Counting the levels of the exponential well

In the continuum in three dimensions, H = −∇² + V(r) (ħ = 1, mass ½), with V(r) = −400e^(−r). For E = −100, −140 and −200, limit the number N(ℓ) of levels below E with angular momentum ℓ, and the total Σ(2ℓ + 1)N(ℓ).

Limits and their constants are rounded outwards to the digits shown (lower ones down, upper ones up), before being turned into whole counts. The tables' limits and the percentages come from the printed numbers.

In t = ln r, N(ℓ) counts the levels of −d²/dt² − q below −λ², where λ = ℓ + ½ and q = r²(E − V). At E = −100, q = 100r²(4e^(−r) − 1), which peaks at r ≈ 0.84 and vanishes at 1.39. As q ≤ 51.29 ≤ 7.5², only ℓ ≤ 6 can count (Hardy). Each nodal interval needs its own share of ∫q₊^p dt, where q₊ = max(q, 0) (Bargmann for p = 1, otherwise Glaser–Martin–Grosse–Thirring):
∫q₊ dt ≈ 65.280, times 1/2, gives N ≤ 32.64/λ
∫q₊² dt ≈ 2299.6, times 3/16, gives N ≤ 431.2/λ³
∫q₊⁴ dt ≈ 4220900, times 945/8192, gives N ≤ 487000/λ⁷
∫√q₊ dt ≈ 13.697, times 2/π, gives N ≤ 8.72, as V is monotonic (Calogero–Cohn)
Solvable wells in t, with y ∝ r^b, give both limits. Morse's c + A(2y − y²) has ⌈(√A − √(λ² − c))/|b| − ½⌉ levels. Pöschl and Teller's c + Ay/(1 + y)² has ⌈(√(A + b²/4) − 2√(λ² − c))/b − ½⌉ levels. A negative count means none. Interval arithmetic proves:
(a) Aimed at ℓ = 4, y = (r/0.84)^(5/4) allows q ≥ −17.05 + 68(2y − y²), so N ≥ ⌈6.096 − 4√(λ² + 17.05)/5⌉.
(b) Aimed at ℓ = 0, y = (r/0.84)^(3/2) allows q ≥ −1.85 + 50(2y − y²), so N ≥ ⌈4.214 − 2√(λ² + 1.85)/3⌉.
(c) Aimed at ℓ = 4, y = (r/0.75)⁴ allows q ≤ 14.64 + 180y/(1 + y)², so N ≤ ⌈2.892 − √(λ² − 14.64)/2⌉ for λ² > 14.64.
(d) Aimed at ℓ = 0, y = (r/0.61)^(5/2) allows q ≤ 0.19 + 272y/(1 + y)², so N ≤ ⌈6.116 − 4√(λ² − 0.19)/5⌉.
The table has the three integral limits that depend on λ, which are to be rounded down, and the lettered ones, which are to be rounded up. Then come the range that all the limits prove, Calogero and Cohn's included, and the true N from a validated node count.
ℓ | p=1 | p=2 | p=4 | (a) | (b) | (c) | (d) | proved | N
0 | 65.3 | 3450 | 62400000 | 2.76 | 3.24 | none | 5.93 | 4–6 | 4
1 | 21.8 | 128 | 28600 | 2.58 | 2.86 | none | 4.97 | 3–5 | 4
2 | 13.1 | 27.6 | 798 | 2.23 | 2.31 | none | 4.15 | 3–5 | 3
3 | 9.33 | 10.1 | 75.7 | 1.76 | 1.71 | none | 3.34 | 2–4 | 2
4 | 7.26 | 4.74 | 13.1 | 1.21 | 1.07 | 1.71 | 2.54 | 2 | 2
5 | 5.94 | 2.60 | 3.20 | 0.59 | 0.43 | 0.92 | 1.73 | 1 | 1
6 | 5.03 | 1.58 | 0.994 | −0.07 | −0.22 | 0.27 | 0.93 | 0 | 0
The total, 74, is bracketed by 4 + 9 + 15 + 14 + 18 + 11 = 71 and 6 + 15 + 25 + 28 + 18 + 11 = 103. For ℓ ≤ 6, Bargmann alone allows 439, and all the integrals 186. Numerically, as λ rises from ½, N drops at λ ≈ 1.61, 3.30, 4.90 and 6.42. These have Σλ ≈ 16.23 and Σλ³ ≈ 422.4, which are 50% and 98% of their Lieb–Thirring limits, 32.64 and 431.2.

At E = −140, q = 20r²(20e^(−r) − 7), which peaks at r ≈ 0.65 and vanishes at 1.05. As q ≤ 29.08 ≤ 5.5², only ℓ ≤ 4 can count. The integrals are about 35.876, 713.42, 419810 and 10.058, so N ≤ 17.94/λ, 133.8/λ³, 48430/λ⁷ and 6.41.
(a) Aimed at ℓ = 0, y = (r/0.65)^(3/2) allows q ≥ −1.29 + 28(2y − y²), so N ≥ ⌈3.027 − 2√(λ² + 1.29)/3⌉.
(b) Aimed at ℓ = 3, y = (r/0.59)⁴ allows q ≤ 8.56 + 96y/(1 + y)², so N ≤ ⌈2.000 − √(λ² − 8.56)/2⌉ for λ² > 8.56.
(c) Aimed at ℓ = 0, y = (r/0.51)^(5/2) allows q ≤ 0.2 + 140y/(1 + y)², so N ≤ ⌈4.260 − 4√(λ² − 0.2)/5⌉.
ℓ | p=1 | p=2 | p=4 | (a) | (b) | (c) | proved | N
0 | 35.9 | 1080 | 6200000 | 2.19 | none | 4.09 | 3–5 | 3
1 | 11.96 | 39.7 | 2840 | 1.77 | none | 3.12 | 2–4 | 2
2 | 7.18 | 8.57 | 79.4 | 1.19 | none | 2.30 | 2–3 | 2
3 | 5.13 | 3.13 | 7.53 | 0.57 | 1.04 | 1.49 | 1–2 | 1
4 | 3.99 | 1.47 | 1.30 | −0.07 | 0.30 | 0.68 | 0–1 | 1
The total, 35, is bracketed by 3 + 6 + 10 + 7 = 26 and 5 + 12 + 15 + 14 + 9 = 55.

At E = −200, q = 200r²(2e^(−r) − 1), which peaks at r ≈ 0.44 and vanishes at 0.693. As q ≤ 11.16 ≤ 3.5², only ℓ ≤ 2 can count. The integrals are about 13.325, 101.19, 8739.1 and 6.0699, so N ≤ 6.663/λ, 18.98/λ³, 1009/λ⁷ and 3.87.
(a) Aimed at ℓ = 0, y = (r/0.44)^(3/2) allows q ≥ −0.8 + 11(2y − y²), so N ≥ ⌈1.711 − 2√(λ² + 0.8)/3⌉.
(b) Aimed at ℓ = 2, y = (r/0.41)⁴ allows q ≤ 3.46 + 34y/(1 + y)², so N ≤ ⌈1.042 − √(λ² − 3.46)/2⌉ for λ² > 3.46.
(c) Aimed at ℓ = 0, y = (r/0.35)^(5/2) allows q ≤ 0.07 + 52y/(1 + y)², so N ≤ ⌈2.428 − 4√(λ² − 0.07)/5⌉.
ℓ | p=1 | p=2 | p=4 | (a) | (b) | (c) | proved | N
0 | 13.4 | 152 | 130000 | 1.02 | none | 2.09 | 2–3 | 2
1 | 4.45 | 5.63 | 59.1 | 0.54 | none | 1.25 | 1–2 | 1
2 | 2.67 | 1.22 | 1.66 | −0.06 | 0.21 | 0.44 | 0–1 | 1
The total, 10, is bracketed by 2 + 3 = 5 and 3 + 6 + 5 = 14.